Three spin-½ fermions in a row of four wells, in one dimension

Three spin-½ fermions (ħ = m = 1) move in the continuum on the whole line, in the potential v(x) = −4.5/cosh²(x + 3.75) − 4/cosh²(x + 1.25) − 4/cosh²(x − 1.25) − 5/cosh²(x − 3.75). They have the Rydberg-dressed repulsion w(r) = 1/[1 + (r/2)⁶]. E is the lowest doublet, and E′ the lowest quartet.

Bounds, including those on v and orbital energies, are rounded outwards (lower ones down, upper ones up). Gaps come from the printed numbers.

Cutting the line at ±8 with Neumann conditions can only lower E, and v ≥ −0.005 outside. With one, two or three particles out there, their repulsion dropped and the rest bounded as below, the energy is at least −7.294 − 0.005 = −7.299, −3.840 − 2 × 0.005 = −3.850 or −3 × 0.005 = −0.015. So a lower bound for |x| < 8 holds on the whole line, up to −7.299.

Inside the cuts, orbitals 1 to 5 have energies of at least −3.840, −3.458, −3.265, −3.075, −1.984. Dropping w gives E ≥ −2 × 3.840 − 3.458 = −11.138.

A preliminary trial state gives E ≤ −10.3. Bazley's inequality w ≥ P[P(w + c)⁻¹P]⁻¹P − c holds for any projection P and shift c > 0. If P keeps the orbital products with energy under the cutoff −10.3 + 3c, all others stay at or above −10.3, and a finite matrix gives the bound. Projected singly, the pairs in the orbitals (1,1,2), even or odd under exchange, would trade means for harmonic means:
pair | number | ⟨w⟩ | 1/⟨1/(w + 0.1)⟩ − 0.1
(1,1) even | 1 | 0.956 | 0.887
(1,2) odd | 1.5 | 0.0063 − 0.0006 ≈ 0.0057 | 0.0024
(1,2) even | 0.5 | 0.0063 + 0.0006 ≈ 0.0069 | 0.0024
First order is about −11.138 + 0.956 + 1.5 × 0.0057 + 0.5 × 0.0069 ≈ −10.170. The cutoff −10 keeps twelve doublets and gives −10.394. The best trial state's main configurations in the first eight orbitals have these uncertified weights.
orbitals | energy | in that matrix's lowest state | in the best trial state
(1,2,3) | −3.840 − 3.458 − 3.265 = −10.563 | 0.6930 | 0.5144
(1,1,2) | −2 × 3.840 − 3.458 = −11.138 | 0.2178 | 0.3465
(1,2,2) | −3.840 − 2 × 3.458 = −10.756 | 0.0541 | 0.0695
(1,3,3) | −3.840 − 2 × 3.265 = −10.370 | 0.0176 | 0.0218
(1,3,4) | −3.840 − 3.265 − 3.075 = −10.180 | 0.0090 | 0.0107
(1,2,5) | −3.840 − 3.458 − 1.984 = −9.282 | left out | 0.0094
(1,1,3) | −2 × 3.840 − 3.265 = −10.945 | 0.0053 | 0.0077
all others | – | 0.0032 | 0.0200

Rayleigh–Ritz with walls at ±8 gives upper bounds, and gaps are relative to w's effect, 0.832.
c | cutoff | Neumann states | lower | upper | gap | time
0.1 | −10 | 12 | −10.40 | −10.26 | 17% | 40 ms
0.5 | −8.8 | 32 | −10.326 | −10.296 | 3.6% | 40 ms
1 | −7.3 | 87 | −10.3101 | −10.3050 | 0.61% | 40 ms
2 | −4.3 | 383 | −10.30688 | −10.30619 | 0.083% | 0.11 s
3 | −1.3 | 949 | −10.30651 | −10.30636 | 0.018% | 0.59 s
With fewer states, Neumann cuts at ±4 give −11.383 inside but only −14.298 outside, and walls there give −8.594. Neumann cuts at ±6 give −10.308 inside and −7.514 outside, and walls there give −10.305. Altogether −10.30651 ≤ E ≤ −10.30636.

The same method encloses the other state.
state | bound without w (inside the cuts) | main orbitals and weight | lower | upper | minus E
lowest quartet | −10.563 | (1,2,3), 96% | −10.259828 | −10.259805 | [0.046532, 0.046705]

Other repulsions give:
w | E | E′ − E
0.1/[1 + (r/2)⁶] | [−11.04070, −11.04069] | [0.51398, 0.51401]
0.25/[1 + (r/2)⁶] | [−10.89764, −10.89759] | [0.42065, 0.42073]
0.5/[1 + (r/2)⁶] | [−10.66535, −10.66521] | [0.26596, 0.26620]
1.5/[1 + (r/2)⁶] | [−10.1514, −10.1501] | [0.01248, 0.01416]